A Jastrow factor for the transverse-field Ising model on an open chain of five sites

Each site has a spin ½ with Pauli matrices X, Y, Z, and a string is a product of these. Enclose the lowest eigenvalue E₀ of
  (a) H = Z₁Z₂ − Z₂Z₃ − Z₃Z₄ + Z₄Z₅ − X₁ − 4X₂ − 4X₃ − 4X₄ − X₅
  (b) H = 2Z₁Z₂ + 2Z₂Z₃ + 2Z₃Z₄ + 2Z₄Z₅ − 3X₁ − 5X₂ − 5X₃ − 5X₄ − 3X₅

Bounds are rounded outwards (lower ones down, upper ones up). Percentages come from the rounded numbers as printed.

(a) Call a bond broken if its ZZ term is positive, and let ψ be the product of a factor x for each broken bond. No off-diagonal element of H is positive, so the least value of Hψ/ψ is a lower bound (Barta). Flipping a spin multiplies ψ by x for each of its bonds that breaks, and by 1/x for each that heals. Divide the size of each ZZ coupling into shares for its first and second site. Then Hψ/ψ is a sum over sites of a field term, the coefficient of X times those factors, and a bond term, the shares of the broken bonds minus those of the others. Each site can be minimized separately. Take
bond | x | shares of its two sites
1–2 | 4/5 | 1/4, 3/4
2–3 | 7/8 | 1/2, 1/2
3–4 | 7/8 | 1/2, 1/2
4–5 | 4/5 | 3/4, 1/4
Each line names a site's bonds, and gives its field term plus its bond term for every pattern, in binary order with 1 for broken (00, 01, 10, 11 for two bonds):
  sites 1 (1–2) and 5 (4–5), x = (4/5), shares (1/4): −4/5 − 1/4, −5/4 + 1/4; least −21/20
  site 2 (1–2, 2–3), x = (4/5, 7/8), shares (3/4, 1/2): −14/5 − 5/4, −128/35 − 1/4, −35/8 + 1/4, −40/7 + 5/4; least −125/28
  site 3 (2–3, 3–4), x = (7/8, 7/8), shares (1/2, 1/2): −49/16 − 1, −4, −4, −256/49 + 1; least −207/49
  site 4 (3–4, 4–5), x = (7/8, 4/5), shares (1/2, 3/4): −14/5 − 5/4, −35/8 + 1/4, −128/35 − 1/4, −40/7 + 5/4; least −125/28
So E₀ ≥ −21/20 − 125/28 − 207/49 − 125/28 − 21/20 = −3737/245 ≥ −15.2531.

For an upper bound, take these blocks side by side (unnormalized, with Z = 1 on ↑):
  6|↑↑↑⟩ + 5|↑↑↓⟩ + 6|↑↓↑⟩ + 7|↑↓↓⟩ + 7|↓↑↑⟩ + 6|↓↑↓⟩ + 5|↓↓↑⟩ + 6|↓↓↓⟩ on sites 1, 2 and 3, with ⟨X₁⟩ = ⟨X₃⟩ = 72/73, ⟨X₂⟩ = 71/73, ⟨Z₃⟩ = 0, ⟨Z₁Z₂⟩ = −12/73, ⟨Z₂Z₃⟩ = 12/73
  4|↑↑⟩ + 5|↑↓⟩ + 5|↓↑⟩ + 4|↓↓⟩ on sites 4 and 5, with ⟨X₄⟩ = ⟨X₅⟩ = 40/41, ⟨Z₄⟩ = 0, ⟨Z₄Z₅⟩ = −9/41
A term's mean is the product of its parts' means in the blocks. This gives ⟨H⟩ = −12/73 − 12/73 − 9/41 − 72/73 − 4·(71/73) − 4·(72/73) − 4·(40/41) − 40/41 ≤ −14.2482.

Hence −15.2531 ≤ E₀ ≤ −14.2482, a gap of 7.1% of the trial energy's depth below the spectrum's mean (at 0). Numerically (uncertified) E₀ ≈ −14.3263, so the lower bound has 92% of the slack.

(b) Take
bond | x | shares of its two sites
1–2 | 3/4 | 3/4, 5/4
2–3 | 4/5 | 5/4, 3/4
3–4 | 4/5 | 3/4, 5/4
4–5 | 3/4 | 5/4, 3/4
The site terms are
  sites 1 (1–2) and 5 (4–5), x = (3/4), shares (3/4): −9/4 − 3/4, −4 + 3/4; least −13/4
  site 2 (1–2, 2–3), x = (3/4, 4/5), shares (5/4, 5/4): −3 − 5/2, −75/16, −16/3, −25/3 + 5/2; least −35/6
  site 3 (2–3, 3–4), x = (4/5, 4/5), shares (3/4, 3/4): −16/5 − 3/2, −5, −5, −125/16 + 3/2; least −101/16
  site 4 (3–4, 4–5), x = (4/5, 3/4), shares (5/4, 5/4): −3 − 5/2, −16/3, −75/16, −25/3 + 5/2; least −35/6
So E₀ ≥ −13/4 − 35/6 − 101/16 − 35/6 − 13/4 = −1175/48 ≥ −24.4792.

For an upper bound, start from the state with X₁ = X₂ = X₃ = X₄ = X₅ = 1. With c = cos θ and s = sin θ, U = exp(iθG/2) has U†PU = cP + i·sPG if P anticommutes with G. Apply U in turn for
  G = Y₁Z₂, c₁ = 24/25, s₁ = −7/25
  G = Z₄Y₅, c₂ = 24/25, s₂ = −7/25
  G = Z₂Y₃, c₃ = 40/41, s₃ = −9/41
  G = Y₃Z₄, c₄ = 40/41, s₄ = −9/41
Only products of the fixed strings have nonzero means in the starting state, so ⟨Z₁Z₂⟩ = s₁ = −7/25, ⟨Z₂Z₃⟩ = s₃c₄ = −360/1681, ⟨Z₃Z₄⟩ = c₃s₄ = −360/1681, ⟨Z₄Z₅⟩ = s₂ = −7/25, ⟨X₁⟩ = c₁ = 24/25, ⟨X₂⟩ = c₁c₃ = 192/205, ⟨X₃⟩ = c₃c₄ = 1600/1681, ⟨X₄⟩ = c₂c₄ = 192/205, ⟨X₅⟩ = c₂ = 24/25. This gives ⟨H⟩ = 2·(−7/25) + 2·(−360/1681) + 2·(−360/1681) + 2·(−7/25) − 3·(24/25) − 5·(192/205) − 5·(1600/1681) − 5·(192/205) − 3·(24/25) ≤ −21.8615.

Hence −24.4792 ≤ E₀ ≤ −21.8615, a gap of 12% of the trial energy's depth below the spectrum's mean (at 0). Numerically E₀ ≈ −21.9064, so the lower bound has 98% of the slack.